A lower bound from overlapping impurity models for a heptagonal prism in the Hubbard model

The 14 sites have one orbital each, and the 21 bonds are 1–2–…–7, 8–9–…–14, 1–7, 1–8, 2–9, 3–10, 4–11, 5–12, 6–13, 7–14 and 8–14. The Hamiltonian is H = −t Σ hᵢⱼ + U Σ nᵢ↑nᵢ↓, where hᵢⱼ = Σσ (c†ᵢσ cⱼσ + h.c.) hops along a bond. Here t = −1 and U = 3, so energies are in units of |t|.

We bound E₀, the lowest energy of this finite lattice model with 16 electrons, by writing H as small impurity models plus free electrons.

Bounds are rounded outwards (lower ones down, upper ones up). Gaps and their percentages come from the printed numbers.

The one-electron levels are −2.802 (twice), −1.445 (twice), −0.802 (twice), 0.247 (twice), 0.555 (twice), 1, 2.247 (twice) and 3, so 16 free electrons close a shell below a gap of 0.308. The best determinant found, which breaks spin symmetry with |n↑ − n↓| up to 0.62, gives −6.119 and a matrix-product state of bond dimension 320 gives E₀ ≤ −7.317. The difference, 1.198, serves as the correlation energy.

Let P be the spin-summed density matrix of free electrons at a temperature τ. For τ = 0.5, the best of seven tried for single sites, the chemical potential is 0.38 and the occupations, each rounded from its full value, are over 1.99 (×2), 1.95 (×2), 1.83 (×2), 1.13 (×2), 0.82 (×2), 0.45, 0.05 (×2) and 0.01. In P, site i is tied to just one other orbital, its bath fᵢ ∝ Σ Pᵢⱼcⱼ over j ≠ i. Since 3n↑n↓ = 1.5(n − 1)² + 1.5(n − 1), we take from H, for each site, the two-orbital piece 1.5(nᵢ − 1)² − vΣσ(c†ᵢσfᵢσ + h.c.) + a(nᵢ − 1) + b(Σσ f†ᵢσfᵢσ − 1), with fᵢ normalized. What remains has no interaction, and the lowest energies of all the parts add up to a lower bound, although the fᵢ overlap. A piece's lowest energy is taken over all electron numbers. Below, fᵢ is row i of 100P, rounded and without its smallest entries, for the first of the equivalent sites; v, a and b are tuned; and the slack is the piece's mean in the symmetry-averaged trial state less its bound.

sites | fᵢ ∝ | v | a | b | energy ≥ | slack
1, 2, 3, 4, 5, 6, 7, 8, 9, 10, 11, 12, 13, 14 | −44c₂ − 44c₇ − 37c₈ + 13c₁₀ + 13c₁₃ − 7c₉ − 7c₁₄ − 2c₃ − 2c₆ | 0.44 | −0.94 | −0.26 | −0.4517 | 0.153

The 14 pieces add up to at least −6.3238. H's one-body matrix less theirs has eigenvalues e = −0.5401 (twice), 0.7308 (twice), 1.1499 (twice), 1.1542 (twice), 1.1585 (twice), 1.3633, 2.4647 (twice) and 3.2005, and the remainder is Σ e(n − 1) over those orbitals, plus (U/2)(16 − 14) = 3. With 16 electrons Σ e(n − 1) is at least −6.821, so E₀ ≥ 3 − 6.821 − 6.3238 = −10.1448. The 14 pieces' slacks add up to 2.142, which is 76% of the 2.8278 between this and the upper bound. The pieces take so much hopping that the gap at the Fermi level shrinks from 0.308 to almost nothing in the remainder.

With P unrounded, τ sets how far the baths reach. A piece can also be a bond with its baths (orthogonalized to it and each other), any one-body terms and tuned shares of U. Each bound is found and verified in about 0.02 s for sites and 0.2 s for bonds, and gaps are shares of the correlation energy.

τ | neighbours' share of Σ Pᵢⱼ², i ≠ j | E₀ ≥ from 14 sites | gap | E₀ ≥ from 21 bonds | gap
0.1 | 76% | −11.778 | 372% | −9.730 | 201%
0.2 | 84% | −10.947 | 303% | −9.521 | 184%
0.3 | 88% | −10.447 | 261% | −9.355 | 170%
0.5 | 92% | −10.151 | 237% | −9.120 | 151%
0.7 | 95% | −10.256 | 245% | −9.063 | 146%
1 | 97% | −10.454 | 262% | −9.000 | 140%
2 | 99% | −10.727 | 285% | −9.001 | 141%

At τ = 1, the 42 connected triples with their baths (up to six orbitals, 7.8 s) give E₀ ≥ −8.565, a gap of 104%. Without baths, the bounds and gaps are −13.209 (492%) for sites, −12.215 (409%) for bonds, −11.472 (347%) for triples and −10.038 (227%) for connected sets of four. At best, −8.565 ≤ E₀ ≤ −7.317. At other U, the best of those temperatures give:

U | best determinant | E₀ ≤ | τ | E₀ ≥ from sites | gap | τ | E₀ ≥ from bonds | gap
0.5 | −16.922 | −16.976 | 0.1 | −17.359 | 709% | 0.1 | −17.162 | 344%
1 | −14.636 | −14.850 | 0.2 | −15.798 | 443% | 2 | −15.371 | 243%
2 | −10.161 | −10.899 | 0.5 | −12.907 | 272% | 2 | −12.091 | 162%
4 | −2.497 | −4.059 | 0.7 | −7.655 | 230% | 1 | −6.052 | 128%
8 | 9.031 | 6.854 | 2 | 1.805 | 232% | 1 | 4.077 | 128%